Ground-state bootstrap of three planar rotors with nematic coupling

The angles φⱼ have period 2π, and nⱼ = −i ∂/∂φⱼ has no cut-off. H = n₁² + n₂² + 0.5n₃² + V, with
  V = −4 cos 2φ₃ − 3 cos(2φ₁ − 2φ₃) − 3 cos(2φ₂ − 2φ₃).
Bound the ground energy E₀ on both sides.

Bounds are rounded outwards (lower ones down, upper ones up). Gaps and growth factors come from the printed numbers.

The ground state is invariant under φ₃ → φ₃ + π, φ₂ → φ₂ + π, φ₁ → φ₁ + π, (φ₁, φ₂, φ₃) → (−φ₁, −φ₂, −φ₃) and (φ₁, φ₂) → (φ₂, φ₁). For an angle θ, write i[H, θ] = 2κm with [θ, m] = i, and V′ = i[m, V]. The stationarity of m sin tθ is the recursion 2κt⟨m cos tθ m⟩ = ⟨V′ sin tθ⟩ − ½κt³⟨cos tθ⟩. For instance, at t = 1:
  θ = 2φ₁ − 2φ₃: κ = 6, m = (2n₁ − n₃)/6, V′ = (−4 sin 2φ₃ + 9 sin(2φ₁ − 2φ₃) + 3 sin(2φ₂ − 2φ₃))/3
    ⟨m cos θ m⟩ = (9 + 4⟨cos 2φ₁⟩ − 18⟨cos(2φ₁ − 2φ₃)⟩ + 3⟨cos(2φ₁ − 2φ₂)⟩ − 4⟨cos(2φ₁ − 4φ₃)⟩ − 9⟨cos(4φ₁ − 4φ₃)⟩ − 3⟨cos(2φ₁ + 2φ₂ − 4φ₃)⟩)/72
  θ = 2φ₃: κ = 2, m = 0.5n₃, V′ = 4 sin 2φ₃ − 3 sin(2φ₁ − 2φ₃) − 3 sin(2φ₂ − 2φ₃)
    ⟨m cos θ m⟩ = 0.5 + 0.375⟨cos 2φ₁⟩ + 0.375⟨cos 2φ₂⟩ − 0.25⟨cos 2φ₃⟩ − 0.5⟨cos 4φ₃⟩ − 0.375⟨cos(2φ₁ − 4φ₃)⟩ − 0.375⟨cos(2φ₂ − 4φ₃)⟩

For a real periodic F, H is the local energy ε = (H exp F)/exp F plus a positive form in the operators ∂ⱼ − ∂ⱼF. Take
  F = 0.5 cos 2φ₃ + 0.3 cos(2φ₁ − 2φ₃) + 0.3 cos(2φ₂ − 2φ₃)
  ∂₁F = −0.6 sin(2φ₁ − 2φ₃)
  ∂₂F = −0.6 sin(2φ₂ − 2φ₃)
  ∂₃F = −sin 2φ₃ + 0.6 sin(2φ₁ − 2φ₃) + 0.6 sin(2φ₂ − 2φ₃)
  ε = −0.79 − 0.3 cos 2φ₁ − 0.3 cos 2φ₂ − 3 cos 2φ₃ − 1.2 cos(2φ₁ − 2φ₃) − 0.18 cos(2φ₁ − 2φ₂) − 1.2 cos(2φ₂ − 2φ₃) + 0.25 cos 4φ₃ + 0.3 cos(2φ₁ − 4φ₃) + 0.3 cos(2φ₂ − 4φ₃) + 0.27 cos(4φ₁ − 4φ₃) + 0.18 cos(2φ₁ + 2φ₂ − 4φ₃) + 0.27 cos(4φ₂ − 4φ₃)
A sum of squares proves ε ≥ −5.6, so E₀ ≥ −5.6. With more harmonics,
  F = 0.14 cos 2φ₁ + 0.14 cos 2φ₂ + 0.95 cos 2φ₃ + 0.31 cos(2φ₁ − 2φ₃) + 0.31 cos(2φ₂ − 2φ₃) − 0.02 cos(2φ₁ − 4φ₃) − 0.02 cos(2φ₂ − 4φ₃)
  ε = −1.5623 − 0.029 cos 2φ₁ − 0.029 cos 2φ₂ − 2.348 cos 2φ₃ + 0.0392 cos 4φ₁ − 1.064 cos(2φ₁ − 2φ₃) − 0.1954 cos(2φ₁ − 2φ₂) + 0.0392 cos 4φ₂ − 1.064 cos(2φ₂ − 2φ₃) + 0.9249 cos 4φ₃ + 0.1736 cos(4φ₁ − 2φ₃) + 0.349 cos(2φ₁ − 4φ₃) + 0.0248 cos(2φ₁ − 2φ₂ + 2φ₃) + 0.0248 cos(2φ₁ − 2φ₂ − 2φ₃) + 0.1736 cos(4φ₂ − 2φ₃) + 0.349 cos(2φ₂ − 4φ₃) + 0.2771 cos(4φ₁ − 4φ₃) + 0.1922 cos(2φ₁ + 2φ₂ − 4φ₃) − 0.076 cos(2φ₁ − 6φ₃) + 0.2771 cos(4φ₂ − 4φ₃) − 0.076 cos(2φ₂ − 6φ₃) − 0.0496 cos(4φ₁ − 6φ₃) − 0.0496 cos(2φ₁ + 2φ₂ − 6φ₃) − 0.0496 cos(4φ₂ − 6φ₃) + 0.0024 cos(4φ₁ − 8φ₃) + 0.0032 cos(2φ₁ + 2φ₂ − 8φ₃) + 0.0024 cos(4φ₂ − 8φ₃)
Now ε ≥ −4.8, so E₀ ≥ −4.8.

At level L, an operator O combines products of up to L of V's exponentials, and of up to L − 1 with one nⱼ. Every state has ⟨O†O⟩ ≥ 0, and the ground state is stationary and has ⟨O†[H, O]⟩ ≥ 0 too. The least and greatest ⟨H⟩ that they allow bound E₀, by exactly checked semidefinite duals. The gap is from the lower bound to the best trial energy, relative to the energy gained from V, −E₀ ≈ 3.67.

L | operators | lower, from ⟨O†O⟩ alone | lower | upper | gap | seconds
1 | 10 | −4.61 | −4.19 | none | 0.14 | 0.2
2 | 46 | −3.764 | −3.690 | −0.70 | 0.0048 | 1
3 | 138 | −3.686 | −3.67251 | −2.71 | 7.1×10⁻⁵ | 31

Trial states give E₀ ≤ −3.35 (a product state) and E₀ ≤ −3.67225 (all |nⱼ| ≤ 13). The bootstrap's upper bound can't pass about −3.42, the ground energy with n shifted by (0.5, 0.5, 0), whose commutators are the same. With constraints left out at level 2:

restriction | lower | distance from the best trial energy grows by
no exponential multiplies an nⱼ | −3.80 | ×7.2
only multiples of one term's angle | −3.710 | ×2.1
⟨O†[H, O]⟩ ≥ 0 only at level 1, stationarity kept | −3.753 | ×4.5
no product of two exponentials | −3.80 | ×7.2
no new operator uses 2φ₁ − 2φ₃ or 2φ₂ − 2φ₃ | −4.05 | ×21

The constraints bound other means too. The last two columns are uncertified.

mean of | certified at level 2, with ⟨H⟩ ≤ the trial energy | an optimum of ⟨O†O⟩ ≥ 0 at level 1 | product state
cos(2φ₁ − 2φ₃) | [0.440, 0.495] | 0.55 | 0.38
cos 2φ₃ | [0.751, 0.773] | 0.77 | 0.81
n₁² | [0.47, 0.63] | 0.48 | 0.51
n₁n₂ | [−0.045, 0.004] | −0.020 | 0 within 10⁻⁴
n₃² | [2.12, 2.30] | 1.64 | 2.34

Second-order perturbation theory gives −5.50, which is provably too low. The harmonic approximation min V + ½Σω, with min V ≈ −10 and ω ≈ 2.59, 4.90, 7.57, gives −2.47, which is provably too high.